Weighted clusters for the spin-1/2 ring-exchange model on the dice lattice, K = 0.1

Spins 1/2 sit on the infinite dice lattice (the dual of the tiling 3.6.3.6). Its 2D cell has three sites (A, B1, B2), and B1(1,0) is B1 shifted by (1,0) cells. Each cell's six bonds are equivalent, with J = 1: A–B1, A–B1(1,0), A–B1(0,1), A–B2, A–B2(−1,0), A–B2(0,−1).
H = Σ J Sᵢ·Sⱼ + K Σ R counts each bond once, with K = 0.1 and ħ = 1. Each cell has a term R on the rings A–B1(0,1)–A(0,1)–B2, A–B1(1,0)–A(1,−1)–B2(0,−1) and A–B1(1,0)–A(1,0)–B2. It is the cyclic permutation of the four spins plus its inverse. Bound the ground-state energy per site, e.

Bounds are rounded outwards (lower ones down, upper ones up). Unless stated otherwise, gaps and percentages come from the printed numbers.

Let c be the mean of ⟨S·S⟩ over the bonds and r that of ⟨R⟩ over the rings. Then e = 2c + 0.1 r. One bond has S·S = −3/4, 1/4 at total spin 0, 1, with levels −0.75, 0.25. R lies between −2 and 2. Term by term, e ≥ −2 × 0.75 − 0.2 = −1.7000.

Any state bounds e from above. These repeat a unit along the given cell vectors, perhaps with commuting or disjoint gates on top, so that interval arithmetic can evaluate them on the infinite lattice.
optimized unit | repeated by | e ≤
three unentangled spins | (1,0) (0,1) | −0.5 + 10⁻⁶
one 15-site cluster | (2,−3) (1,1) | −0.5883
one 15-site cluster joined by five 3-site gates | (2,−3) (1,1) | −0.6148

For Anderson's cluster bound, spread one cell's total couplings, 6 for c and 0.3 for r, over the matching terms in a cluster, to make an operator W. Averaged over its symmetry copies, ⟨W⟩ = 3e in the ground state, so e ≥ λ/3 for its lowest eigenvalue λ. The weights can be tuned, and other terms added with weights that cancel over equivalent places, since neither changes that average. These are six of 44 clusters tried with tuned weights, each the best trade-off of bound and simplicity in its size range, except V, picked as a weaker contrast:
I, a square with two of its ten neighbours: A, B1, A(−1,0), B2(−1,0), A(0,−1), A(−1,1)
II, A with five of its six neighbours and two further sites: A, B1, B2(−1,0), B2(0,−1), B1(1,0), B1(0,1), A(1,−1), A(−1,1)
III, a bond with its seven neighbours and two further sites: A, B1, B2, B2(−1,0), B2(0,−1), A(−1,0), A(0,−1), B1(1,0), B1(0,1), A(1,0), A(0,1)
IV, A with its six neighbours and six further sites: A, B1, B2, B1(1,0), B1(0,1), B2(−1,0), B2(0,−1), A(1,0), A(−1,0), A(0,1), A(0,−1), A(1,−1), A(−1,1)
V, B1 with its three neighbours and nine further sites: B1, A, A(−1,0), A(0,−1), B2(−1,0), B2(0,−1), B2(−1,−1), B2, B2(−2,0), B2(0,−2), A(1,−1), A(−1,1), A(−1,−1)
VI, a square with its ten neighbours and two further sites: A, B1, A(−1,0), B2(−1,0), A(0,−1), A(−1,1), B2, B1(1,0), B1(−1,0), B2(−2,0), A(1,0), A(−2,0), B1(0,1), B2(0,−1), B1(−1,1), B2(−1,−1)

The table has certified lower bounds on e, with the number of free weights in brackets. The gap is from a row's best bound to the best trial state's energy, relative to 0.6398, that state's depth below the infinite-temperature energy 0.025.
cluster | sites | bonds | equal weights | tuned weights | added pair terms | added four-site terms | gap | seconds
I | 6 | 6 | −0.8127 | −0.7509 (1) | −0.7434 (2) | −0.7421 (3) | 20% | <0.1
II | 8 | 9 | −0.7565 | −0.6992 (4) | −0.6951 (8) | −0.6918 (40) | 12% | 0.2
III | 11 | 14 | −0.7488 | −0.6647 (3) | −0.6639 (9) | −0.6592 (99) | 6.9% | 8
IV | 13 | 18 | −0.7340 | −0.6588 (1) | −0.6581 (2) | −0.6571 (10) | 6.6% | 1
V | 13 | 15 | −0.7921 | −0.6975 (3) | −0.6841 (8) | −0.6733 (40) | 9.1% | 8
VI | 16 | 22 | −0.7040 | −0.6513 (7) | −0.6379 (24) | not run | 3.6% | 18
On VI, tuned weights close 59% of the gap from −0.7040 and added pair terms 15%. The 11 sites of III beat the 13 of V by 0.0141.

Number the sites of VI from 1 to 16. Each row's terms share its weight evenly.
for | terms | equal weight | mean in a ground state of that W | tuned weight
c | 1–2, 1–4, 2–3, 3–4 | 12/11 | −0.301 | 2.26
c | 1–7, 1–8, 3–9, 3–10 | 12/11 | −0.286 | 1.51
c | 1–13, 1–14, 3–15, 3–16 | 12/11 | −0.327 | 1.56
c | 2–5, 4–6 | 6/11 | −0.315 | 0.27
c | 5–14, 5–16, 6–13, 6–15 | 12/11 | −0.424 | 0.27
c | 7–11, 8–11, 9–12, 10–12 | 12/11 | −0.471 | 0.13
r | 3–2–1–4 | 3/70 | −0.129 | 0.09
r | 3–2–5–16, 3–15–6–4, 5–2–1–14, 6–13–1–4 | 6/35 | 0.045 | 0.16
r | 1–8–11–7, 12–9–3–10 | 3/35 | 0.358 | 0.05
Equal weights let c be −0.471 on 7–11 but −0.286 on the equivalent 1–7. Tuning gives these two terms the weights 0.033 and 0.38, and both means become −0.323 in a mixture of the tuned W's lowest states. For total Sᶻ = 0, 1, 2, 3, 4, W's lowest levels are −1.9537, −1.9537, −1.9537, −1.9348, −1.9087, and no other sector goes below the least of them. With these rounded weights, interval Cholesky factorization proves W ≥ −1.9538, so e ≥ −0.6513.

That optimum still tells apart operators that the lattice makes equivalent. Added terms equalize the sets (a), (b) and (c) in turn, each the best of up to four tried, using eight of the 17 further free weights.
set | added terms | mean just before its turn | weight
(a) | S·S on 1–3 | 0.194 | −0.49
(a) | S·S on 1–5, 1–6, 3–5, 3–6 | 0.227 | 0.52
(a) | S·S on 1–11, 3–12 | 0.232 | −0.03
(b) | S·S on 2–8, 2–9, 4–7, 4–10 | 0.232 | −0.14
(b) | S·S on 2–13, 2–15, 4–14, 4–16 | 0.233 | −0.8
(b) | S·S on 7–14, 8–13, 9–15, 10–16 | 0.242 | 0.76
(b) | S·S on 13–15, 14–16 | 0.238 | 0.18
(c) | S·S on 1–9, 1–10, 3–7, 3–8 | −0.216 | 0.18
(c) | S·S on 2–11, 2–12, 4–11, 4–12 | −0.248 | −0.11
(c) | S·S on 5–7, 5–10, 6–8, 6–9 | −0.208 | 0.01
(c) | S·S on 5–13, 5–15, 6–14, 6–16 | −0.263 | −0.08
The nine earlier weights are now 2.06, 1.53, 1.61, 0.41, 0.26, 0.13, 0.07, 0.18, 0.05. With this rounding, W ≥ −1.9262, so e ≥ −0.6421, a gain of 0.0092. With unrounded weights, the three steps bring 68%, 19% and 14% of the gain (101% in all, owing to rounding). The table's −0.6379 comes from a separate certificate, with all 24 free weights tuned to seven decimals.

The best lower bound is the table's entry for VI with added pair terms, whose certificate isn't printed. So −0.6379 ≤ e ≤ −0.6148, which is 0.1148 to 0.1379 below the unentangled state's −0.5. Diagonalizing 18 sites with periods (2,−2) (1,2) gives an uncertified −0.6359.
uncertified mean | optimum of cluster VI | best trial state | difference × coefficient in e
c | −0.3162 | −0.3117 | 0.0090
r | −0.0556 | 0.0847 | 0.0140
The last column adds up to 0.0230, which differs from cluster VI's gap of 0.0231 owing to rounding.

Retuning cluster IV, without added terms, at other values of K gives these bounds, beside its uncertified means:
K | e ≥ | c | r
−0.5 | −0.9006 | −0.26 | 0.78
−0.3 | −0.7690 | −0.31 | 0.53
−0.1 | −0.6876 | −0.33 | 0.28
0.3 | −0.7223 | −0.25 | −0.73
0.5 | −0.8876 | −0.20 | −0.98
0.9 | −1.3274 | −0.15 | −1.13
Used as a trial state at another K, the original ground state has energy e + (r)(K − 0.1), which can't be below that row's bound. Since e ≤ −0.6148, K = 0.3 gives r ≥ (−0.7223 + 0.6148)/0.2 ≥ −0.538 and K = −0.1 gives r ≤ (−0.6876 + 0.6148)/(−0.2) ≤ 0.364.